Laser alignment of 2,5-dihydrothiophene at 50 GW/cm²

Treat 2,5-dihydrothiophene (SMILES C1=CCSC1) as a rigid rotor with polarizabilities 10.42, 11.46 and 7.53 Å³ along its principal axes of inertia a, b and c (B3LYP/def2-SVPD), in a linearly polarized, nonresonant laser. With no angular momentum about the polarization, a state is a function of the polarization's direction n = (x, y, z) in that frame. In GHz, with L = −i n×∇ on the unit sphere, rounded rotational constants, a coupling of 0.3163 per Å³·GW/cm² and an isotropic shift dropped,

H = 6.57 L_x² + 4.72 L_y² + 2.84 L_z² − 45.7x² − 62.2y².

Ignoring nuclear spin, bound the ground level E, the distance δ to the lowest level that is odd under n → −n, and the alignment ⟨y²⟩. All claims are about this model, not about experiment.

Bounds, including derived ones, are rounded outwards (lower ones down, upper ones up). Percentages come from the printed numbers.

Write X = x², Y = y² and Z = z², so that X + Y + Z = 1. Since ‖(iL_x − w·yz)ψ‖² ≥ 0, L_x² ≥ w(Z − Y) − w²YZ for any real w, and cyclically for the other axes. The choices w = (−2.39, 1.57, 1.61) give

6.57 L_x² ≥ −15.7023(Z − Y) − 37.528497YZ,
4.72 L_y² ≥ 7.4104(X − Z) − 11.634328ZX,
2.84 L_z² ≥ 4.5724(Y − X) − 7.361564XY,

so H ≥ U ≈ −42.862X − 41.925Y − 23.113Z − 37.528YZ − 11.634ZX − 7.362XY. A quadratic on a triangle is lowest at a corner, or at a stationary point of an edge or of the inside. The corners give −42.862, −41.925 and −23.113, and the stationary points −44.259 at (0, 0.751, 0.249) and −44.264 at (0.564, 0.436, 0). Hence E ≥ −44.27, where the potential alone gives −62.2.

The table shows what each square is worth, with the other w's optimized again. If the w's add to zero, U is the local energy of the exponential of a quadratic form, as in Barta's method. Slack is the distance to the best upper bound below, −42.2309861, relative to the zero-point energy 20.0.

choice | bound | slack
all three free | −44.27 | 10%
sum zero: (−2.43, 1.14, 1.29) | −44.57 | 12%
without 6.57 L_x² | −53.8 | 58%
without 4.72 L_y² | −46.20 | 20%
without 2.84 L_z² | −46.50 | 21%

From above, |y|² has ⟨y²⟩ = 5/7 and energy 9.41·4/3 − 62.2·5/7 − 45.7/7, so E ≤ −38.41, too high by 19% of the zero-point energy. To converge, keep the spherical harmonics of one parity up to degree J (Ritz's upper bound), and among the rest replace the potential by −62.2. That lowers H and leaves only degree J + 2 coupled, while higher degrees lie above 2.84(J + 4)(J + 5) − 62.2.

J (even, odd) | E | odd level | δ | time
0, 1 | [−49, −35] | [−40.6, −37.0] | [−6, 12] | 10 ms
2, 3 | [−42.30, −42.03] | [−39.324, −39.286] | [2.70, 3.02] | 10 ms
4, 5 | [−42.2312, −42.2297] | [−39.31763, −39.31751] | [2.9120, 2.9137] | 20 ms
6, 7 | [−42.2309885, −42.2309861] | [−39.31761478, −39.31761466] | [2.91337, 2.91338] | 20 ms

This passes the three squares at J = 2. Without the laser δ would be 7.56, so it is now 0.39 of that. E is concave in the coefficient 62.2 of −y², with slope −⟨y²⟩. It is at least −41.9054 at 61.6 and −42.56 at 62.8, and at most −42.2309 midway. So (−41.9054 + 42.2309)/0.6 ≤ ⟨y²⟩ ≤ (−42.2309 + 42.56)/0.6, and the b axis of 2,5-dihydrothiophene has 0.5425 ≤ ⟨y²⟩ ≤ 0.5485. The last Ritz state has means (0.287, 0.545, 0.168) for (X, Y, Z), uncertified.

Gaps and ratios use the printed bounds unless stated. Intermediate decimals and uncertified values are each rounded from full precision.